Casimir bounds for V₇ as an elongated triangular pyramid

All 7 sites are V⁴⁺ (s = 1/2). H = Σ J Sᵢ·Sⱼ over 12 bonds (model values, cm⁻¹):
J = 40 on 1–2, 1–3, 1–4, 1–7, 2–3, 2–5, 2–7, 3–6, 3–7, 4–5, 4–6, 5–6
Bound E₀, the lowest of its 128 energies, by splitting H into solvable pieces.

Bounds are rounded outwards (lower ones down, upper ones up). Gaps, the slack and its shares come from the printed numbers.

If H is a sum of pieces, E₀ is at least the sum of their lowest eigenvalues. S(A) sums the spins on the sites A, so S(A)² = Σ s(s+1) + 2Σ Sᵢ·Sⱼ. Two such spins of sizes a and b, coupled to c (written a ⊗ b → c), have S(A)·S(B) = [c(c+1) − a(a+1) − b(b+1)]/2. Images are under the 6 symmetries generated by (2 3)(5 6) and (1 2)(4 5).

Minimizing each bond, E₀ ≥ −12×40×(1/2)×(1/2 + 1) = −360. That would need S₁·S(2,3,4,7) = −4×0.75 = −3, below its minimum −1.5.

A star is a site with some of its neighbours. A linear program shares the couplings among stars:
  20 S₁·S(2,3,4,7) ≥ −20×(1/2)×(2 + 1) = −30; likewise S₂·S(1,3,5,7) and S₃·S(1,2,6,7)
  20 S₄·S(1,5,6) ≥ −20×(1/2)×(3/2 + 1) = −25; likewise S₅·S(2,4,6) and S₆·S(3,4,5)
  20 S₇·S(1,2,3) ≥ −20×(1/2)×(3/2 + 1) = −25
Pairs in several pieces get their full J: 2×20 = 40 on 1–2, 1–4, 1–7, 4–5 (and pairs equivalent by symmetry). So E₀ ≥ −3×30 − 3×25 − 25 = −190. No weights do better: ⟨Sᵢ·Sⱼ⟩ = −5/12 on 1–2, 1–3, 1–7, 2–3, 2–7, 3–7; −0.25 on 1–4, 2–5, 3–6; −0.5 on 4–5, 4–6, 5–6 obeys all such inequalities at this energy. But it makes S(1,2,3,7)² = 3 + 2×(−6×5/12) = −2, below its minimum 0.

Adding triangles and tetrahedra:
  20 S₁·S(2,4,7) ≥ −20×(1/2)×(3/2 + 1) = −25; likewise S₁·S(3,4,7), S₂·S(1,5,7), S₂·S(3,5,7), S₃·S(1,6,7) and S₃·S(2,6,7)
  20 S(4,5,6)² ≥ 20×(1/2)×(3/2) = 15
Pairs in several pieces get their full J: 2×20 = 40 on 1–2, 1–4, 1–7 (and pairs equivalent by symmetry). Subtract the squares' s(s+1) terms, 60×0.75 = 45. So E₀ ≥ −6×25 + 15 − 45 = −180. Bicliques such as S(1,2)·S(3,7) gain nothing.

S(A)², S(B)² and S(A)·S(B) commute, so mixed pieces are solvable too, bonded or not:
  (28/15) S(1,4,7)·S(2,3,5,6) + (56/15) S(1,4,7)² + (4/3) S(2,3,5,6)² is least at 1/2 ⊗ 0 → 1/2: (28/15)×0 + (56/15)×(3/4) + (4/3)×0 = 14/5 [3 images]
  (64/5) S₁·S(2,3,4,7) + (8/5) S(2,3,4,7)² is least at 1/2 ⊗ 2 → 3/2: (64/5)×(−3/2) + (8/5)×6 = −48/5 [3 images]
  (72/5) S₄·S(1,5,6) + (12/5) S(1,5,6)² is least at 1/2 ⊗ 3/2 → 1: (72/5)×(−5/4) + (12/5)×(15/4) = −9 [3 images]
  −(72/5) S₄·S(2,3,7) + (12/5) S(2,3,7)² is least at 1/2 ⊗ 3/2 → 2: −(72/5)×(3/4) + (12/5)×(15/4) = −9/5 [3 images]
Pairs in several pieces get their full J: 2×64/5 + 24/5 + 16/5 + 8/3 + 2×28/15 = 40 on 1–2; 72/5 + 64/5 + 112/15 + 2×8/3 = 40 on 1–4; 24/5 + 16/5 + 8/3 + 2×28/15 − 72/5 = 0 on 1–5; 64/5 + 112/15 + 2×24/5 + 2×16/5 + 2×28/15 = 40 on 1–7; 2×72/5 + 24/5 + 8/3 + 2×28/15 = 40 on 4–5; 112/15 + 16/5 + 2×28/15 − 72/5 = 0 on 4–7 (and pairs equivalent by symmetry). Subtract the squares' s(s+1) terms, 112×(3/4) = 84. So E₀ ≥ 3×14/5 − 3×48/5 − 3×9 − 3×9/5 − 84 = −684/5.

Any state's mean energy bounds E₀ from above. A collinear state with 2, 3, 4 down frustrates 1–7, 2–3, 5–6 and gives −9×10 + 3×10 = −60. In a coupled state Sᵢ acts as gᵢS(A) (projection theorem), with g = 1 at first. Joining A to B adds the energy K times the product S(A)·S(B), where K = Σ J gᵢgⱼ over the bonds between them:
  Align S(2,6) to 1: g = 1/2.
  Align S(3,5) to 1: g = 1/2.
  Align S(4,7) to 1: g = 1/2.
  S(2,6) with S(3,5), 1 ⊗ 1 → 0: product (0 − 2 − 2)/2 = −2, K = 4×40×(1/2)×(1/2) = 40, energy −80.
  S₁ with S(4,7), 1/2 ⊗ 1 → 1/2: product (0.75 − 0.75 − 2)/2 = −1, K = 2×40×(1/2) = 40, energy −40.
So E₀ ≤ −80 − 40 = −120, with S = 1/2 carried by S(1,4,7).

method | certified E₀ | relative gap to −129.33
12 bonds | ≥ −360.00 | 178%
+ 49 stars | ≥ −190.00 | 47%
+ 6 triangles and tetrahedra | ≥ −180.00 | 39%
+ 6 bicliques | ≥ −180.00 | 39%
12 pieces as above | ≥ −136.80 | 5.8%
SDP, ⟨O†O⟩ ≥ 0 for O linear in the spins (6 moments, <0.1 s) | ≥ −191.95 | 48%
SDP, O quadratic (28 moments, <0.1 s) | ≥ −131.84 | 1.9%
collinear | ≤ −60.00 | 54%
coupled | ≤ −120.00 | 7.2%
diagonalization (blocks ≤ 14, <0.1 s) | −129.34 to −129.33 | 0

Uncertified ⟨Sᵢ·Sⱼ⟩, averaged over images, in the ground state (coupled state in brackets): −0.193 (−0.167) on 1–2, −0.564 (−0.500) on 1–4, −0.128 (−0.167) on 1–7, −0.193 (−0.167) on 4–5. The last split's slack, −129.33 + 136.8 = 7.47, divides among its pieces by how far their means in that state (from unrounded correlations) exceed their minima:
piece | mean | minimum | share with images
(28/15) S(1,4,7)·S(2,3,5,6) + (56/15) S(1,4,7)² + (4/3) S(2,3,5,6)² | 3.81 | 2.8 | 41%
14.4 S₄·S(1,5,6) + 2.4 S(1,5,6)² | −8.06 | −9 | 38%
−14.4 S₄·S(2,3,7) + 2.4 S(2,3,7)² | −1.47 | −1.8 | 13%
12.8 S₁·S(2,3,4,7) + 1.6 S(2,3,4,7)² | −9.38 | −9.6 | 9%
Rounding makes the shares total 101%.

Diagonalization finds S = 1/2 for the ground state. It puts other total spins, led by 3/2, above −75.83, so at least 53.5 cm⁻¹ higher.